Randomly cut springs in a harmonic striped square lattice: the zero-point energy

Atoms of mass 1 (A) and 4 (B) on the infinite striped square lattice (rows of A sites alternate with rows of B sites) have one displacement x each. An A site (1/2 of all) has 2 AA bonds and 2 AB bonds, and a B site has 2 AB bonds and 2 BB bonds. A bond costs ½K(x_i − x_j)², with K = 4 (AA), 2 (AB) and 1 (BB). Independently, with probability 1/2, each AB bond is removed.
Bound the quantum ground-state energy per atom, e, with ħ = 1.

Bounds and ranges, including those in percent, are rounded outwards (lower ends down, upper ends up). Gaps and other percentages come from the printed bounds.

Let ξ = 1 or 0 be the factor on an AB bond's stiffness, so that ξ_k = ⟨ξᵏ⟩ = 1/2 for every k ≥ 1. With D the force-constant matrix in mass-weighted coordinates, e = ½ tr √D per atom. This is 1.12121 to 1.12134 if every ξ = 1, and 0.79550 to 0.79632 if every ξ = 0. It is jointly concave in the ξ's and, as a trace norm, jointly convex in their square roots. By Jensen's inequality, the uniform crystal with ξ = 1/2 gives e ≤ 0.9871, and that with ξ = 1/4 = ⟨√ξ⟩² gives e ≥ 0.9055. Raising one ξ lowers D^(−1/2), and with it the slope of e in any other, so e is also concave in the probability. Two pure domains thus give e ≥ 1/2 × 1.12121 + 1/2 × 0.79550 ≥ 0.9583.

At most μ₀ = 1 mode per atom can have ω > 0. The moments μ_k = tr Dᵏ per atom are sums over closed walks on the springs. Staying on one has the weight K(1/m_i + 1/m_j), and stepping to another at the same atom ±K/m. Using one AB bond j times brings a factor ξ_j:
μ₁ = 17/4 + (5/2)ξ₁ = 11/2
μ₂ = 771/16 + (65/2)ξ₁ + (25/4)ξ₂ + (17/4)ξ₁² = 549/8
μ₃ = 20485/32 + (9225/16)ξ₁ + (975/8)ξ₂ + (771/8)ξ₁² + (125/8)ξ₃ + (255/8)ξ₁ξ₂ = 4117/4
μ₄ = 2293795/256 + (81925/8)ξ₁ + 2450ξ₂ + (20549/8)ξ₁² + (1625/4)ξ₃ + (3675/4)ξ₁ξ₂ + (625/16)ξ₄ + (425/4)ξ₁ξ₃ + (1107/16)ξ₂² + 4ξ₁²ξ₂ = 4209743/256

Now 2e sums ω over the modes, and μ_k sums ω²ᵏ. By Hölder's inequality, e ≤ ½√(μ₀μ₁) ≤ 1.1727 and e ≥ ½√(μ₁³/μ₂) ≥ 0.7785. Polynomials that are nonnegative for ω ≥ 0 and have no odd power beyond ω, summed over the modes, do better:
(ω − 1.5)²(ω − 4)²(ω² + 11ω + 36.25) = ω⁶ − 42.5ω⁴ + 841.5625ω² − 1996.5ω + 1305 ≥ 0, so 3993e ≤ 1305μ₀ + 841.5625μ₁ − 42.5μ₂ + μ₃, or e ≤ 1.0134.
ω(ω − 2)²(ω − 4)²(11ω³ + 132ω² + 556ω + 864) = 11ω⁸ − 456ω⁶ + 6576ω⁴ − 47360ω² + 55296ω ≥ 0, so 110592e ≥ 47360μ₁ − 6576μ₂ + 456μ₃ − 11μ₄, or e ≥ 0.8829.

Such polynomials with n double roots need the moments up to μ_2n, and the best roots are Gauss nodes. The moments are exact, from an expansion in the fluctuations of ξ with the listed number of terms.
n | μ_2n/μ_(2n−1) | terms | e ≥ | e ≤ | gap/upper bound | seconds from n − 1 to n
2 | 16.0 | 96 | 0.884 | 1.010 | 12% | 0.003
3 | 16.9 | 428 | 0.929 | 0.987 | 5.9% | 0.005
4 | 17.3 | 1784 | 0.949 | 0.980 | 3.2% | 0.009
5 | 17.6 | 7144 | 0.9580 | 0.9771 | 2.0% | 0.03
6 | 17.8 | 27968 | 0.9625 | 0.9754 | 1.3% | 0.1
8 | 18.1 | 410978 | 0.9673 | 0.9738 | 0.67% | 3
9 | 18.2 | 1554342 | 0.9687 | 0.9734 | 0.48% | 12
In all, 0.9687 ≤ e ≤ 0.9734.

The random mixture lies 1.0% to 1.6% above two pure domains. At other probabilities, with n = 8 or the domains for the lower bound:
probability | μ₁ | μ₂ | e ≥ | e ≤ | excess over domains
0.1 | 6.5 | 86.505 | 1.0902 | 1.0938 | 0.1% to 0.5%
0.25 | 6.125 | 79.640625 | 1.0457 | 1.0502 | 0.5% to 1.1%
0.75 | 4.875 | 58.140625 | 0.8824 | 0.8916 | 0.5% to 1.7%
0.9 | 4.5 | 52.105 | 0.8280 (domains) | 0.8384 | at most 1.3%